Quantum Max Cut on a graph with 6 vertices and 8 edges, with weights

On 6 qubits, hᵢⱼ = (1 − SWAPᵢⱼ)/2 projects on a singlet. Bound the top eigenvalue λ of Σ w hᵢⱼ over the 8 edges:
w = 2 on 1–2, 4–5
w = 1 on 1–6, 2–3, 2–6, 3–4, 4–6, 5–6

Bounds are rounded outwards (lower ones down, upper ones up). Percentages come from the printed bounds, and the share of λ that the matching achieves is rounded down.

Any state's score bounds λ from below. A maximum cut, {1,3,5,6} | {2,4}, misses 1–6, 5–6, and scores 8/2 as a product state. Singlets on the matching 1–2, 4–5 leave 1/4 on the other edges, and score 4 + 6/4 = 5.5.

From above, a star of d edges has Σh ≤ (d+1)/2, so the positive parts of 2⟨h⟩ − 1 form a fractional matching. Its dual, yᵢ + yⱼ ≥ w with y = 1 on {1,2,4,5} (0 elsewhere), gives λ ≤ (10 + 4)/2 = 7.

Squares of Hermitian operators are nonnegative, and expand by h² = h and {hᵢⱼ, hᵢₖ} = (hᵢⱼ + hᵢₖ − hⱼₖ)/2. Images are under (1 5)(2 4).
  (3 − 2(h₁₂ + h₂₃))² = 9 − 6(h₁₂ + h₂₃) − 2h₁₃, weight 1, 2 images
  (3 − 2(h₁₂ + h₁₆ + h₂₆))² = 9 − 6(h₁₂ + h₁₆ + h₂₆), weight 1, 2 images
The weighted sum is ≥ 0, with constant 2×9 + 2×9 = 36. Dropping non-edges, each coefficient of −h should reach 6w:
  1–2, 4–5: 2×6 = 12
  1–6, 5–6: 6
  2–3, 3–4: 6
  2–6, 4–6: 6
So λ ≤ 36/6 = 6.

Diagonalization certifies 5.92036 ≤ λ ≤ 5.92037. Measured from the lower end, the stars are 18% off and these squares 1.3%. At level k of a hierarchy, a semidefinite program finds the best sum of squares of degree-k polynomials in Paulis or swaps:
  Pauli level 1 (9 moments): λ ≤ 7.3751, 25% off
  swap level 1 (34 moments): λ ≤ 5.92037, <0.001% off
  Pauli level 2 (34 moments): λ ≤ 5.92037, <0.001% off
  swap level 2 (43 moments, 0.1 s): λ ≤ 5.92037, <0.001% off

Total spin 3 scores 0. For each lower total spin S, the top eigenvalue, and its bound from swap level 1 with ⟨hS²⟩ = S(S+1)⟨h⟩ imposed:
  S = 2, irrep [5,1], dimension 6 − 1 = 5: 3; bound 3.005
  S = 1, irrep [4,2], dimension 15 − 6 = 9: 5.702; bound 5.707
  S = 0, irrep [3,3], dimension 20 − 15 = 5: x/2 ≈ 5.920, where x³ − 24x² + 171x − 320 = 0; bound 5.921
Only S = 0 has a bound reaching λ.

By the printed squares alone, the matching achieves 5.5/6 ≥ 91.6% of λ.